Band bottom of a base-centred orthorhombic array of quantum dots with space group Cmcm

A particle in the infinite continuum has H = −∇²/(4π²) + V. The cell is spanned by perpendicular vectors of lengths 1, 0.8 and 1.25, with the extra translation (1/2, 1/2, 0). With centres in fractional coordinates, V = −1.5 in balls of radius 0.2 centred at (0, 0.35, 1/4) and (0, 0.65, 3/4); and V = 0 elsewhere. Bound its least energy E₀.

Bounds are rounded outwards (lower ones down, upper ones up), and each term in a sum's upper bound is rounded up. Percentage widths come from the printed numbers.

The balls fill f = 4×(4π/3)×0.2³ ≈ 0.134041 of the cell. So ⟨V⟩ ≈ −0.201062, its variance is σ² ≈ 0.26117, and −1.5 ≤ E₀ ≤ −0.2010. Wave vectors are listed in the reciprocal basis, so exp(2πi G·r) is periodic for integers G = (h, j, l) with h + j even, and |G|² = h² + 1.5625j² + 0.64l². The ground state is periodic, and every wave but the constant has kinetic energy t = |G|² ≥ 0.64. Temple's bound fails, since 0.64 − 1.5 doesn't exceed ⟨V⟩. Capping all those t at 0.64 lowers H to 0.64 + V minus 0.64 times the projector on the constant. So E is a lower bound if 0.64 + V − E is positive, with harmonic mean at least 0.64. At E = −0.99 that mean is 1/(0.134041/0.13 + 0.865959/1.63) ≈ 0.64006.

The Fourier coefficients are V(G) = V f F S, where F = 3(sin x − x cos x)/x³ at x = 2π|G| × radius, and S is the mean of exp(−2πi G·r) over the centres. Let w sum |V(G)|² over a set of equivalent G, so that by Parseval the w total σ². Among the first shells, it vanishes for (0, 0, 1), (2, 0, 1) and (0, 0, 3). Off the constant, H ≥ t − 1.5, so by the Schur complement any E below −0.86 with Σ w/(t − 1.5 − E) ≤ ⟨V⟩ − E is a lower bound. Try E = −0.8601, with F and w calculated from unrounded values:

G | count | t | x | F | S | w | w/(t − 0.6399) ≤
(0, 0, 2) | 2 | 2.56 | 2.01 | 0.650 | −1 | 0.03415 | 0.01779
(1, 1, 0) | 4 | 2.5625 | 2.01 | 0.650 | −0.588 | 0.02358 | 0.01227
(1, 1, 1) | 8 | 3.2025 | 2.25 | 0.578 | −0.809 | 0.07060 | 0.02756
(2, 0, 0) | 2 | 4 | 2.51 | 0.495 | 1 | 0.01984 | 0.00591
(1, 1, 2) | 8 | 5.1225 | 2.84 | 0.393 | 0.588 | 0.01724 | 0.00385

The remaining 0.09576, or 37% of σ², has t ≥ 6.25 and adds at most 0.01707. The total, 0.08445, is under ⟨V⟩ − E ≥ 0.65903, so E₀ ≥ −0.8601, which beats −0.99.

In real space, cut out a ball of radius 0.32 around each dot, with a free (Neumann) wall, which can only lower the energy. These don't overlap, and H ≥ 0 between them. At E = −0.4396 the radial solution sin(qr)/r has q ≈ 6.470, no node, and u′/u ≈ −3.162 at r = 0.2. The outer solution, with decay rate 4.166 and no slope at the wall, has the lower value −3.163 there. Joined, they make a positive u with Hu ≥ Eu, so E₀ ≥ −0.4396, which is better than −0.8601.

Now keep all waves below t = Λ, and write [g] for a function's matrix in them. Schur's bound subtracts ([V²] − [V]²)/(Λ − 1.5 − E) from [V]. Capping the kinetic energy at Λ replaces [V] by [1/(Λ + V − E)]⁻¹ − Λ + E, since a positive g is at least [1/g]⁻¹. Either way, E is a lower bound if t plus that matrix has no eigenvalue below E.

waves | Λ | Ritz (upper) | Schur | capped | width/(⟨V⟩ − E₀) | time
1 | 0.640 | −0.20 | −1.14 | −0.99 | 1026% | 5 ms
17 | 4 | −0.253 | −0.328 | −0.311 | 75% | 5 ms
43 | 8.32 | −0.273 | −0.290 | −0.288 | 19% | 7 ms
157 | 17.6 | −0.2764 | −0.2816 | −0.2814 | 6.5% | 39 ms
399 | 33.3 | −0.2778 | −0.2795 | −0.2795 | 2.2% | 0.3 s
979 | 61.6 | −0.27807 | −0.27875 | −0.27874 | 0.87% | 2.3 s

So −0.27874 ≤ E₀ ≤ −0.27807. The table's percentages take ⟨V⟩ − E₀ as 0.077008. From 157 waves on, the width falls about as Λ^−1.6. The Ritz state has kinetic energy 0.098, and 25% of its weight in the balls, which fill 13%.

Second-order perturbation theory has Σw/t ≈ 0.01334 + 0.00920 + 0.02205 + 0.00496 + 0.00337, plus at most 0.01533. Its energy, in [−0.2694, −0.2539], is provably too high.

At other strengths:

V scaled by | ⟨V⟩ | capped, one wave | E₀ from 399 waves
−1 | 0.2011 | 0.0619 | [0.15408, 0.15493]
0.25 | −0.0503 | −0.0905 | [−0.05426, −0.05417]
1 | −0.2011 | −0.9900 | [−0.2795, −0.2778]
4 | −0.8042 | −5.4544 | [−2.757, −2.722]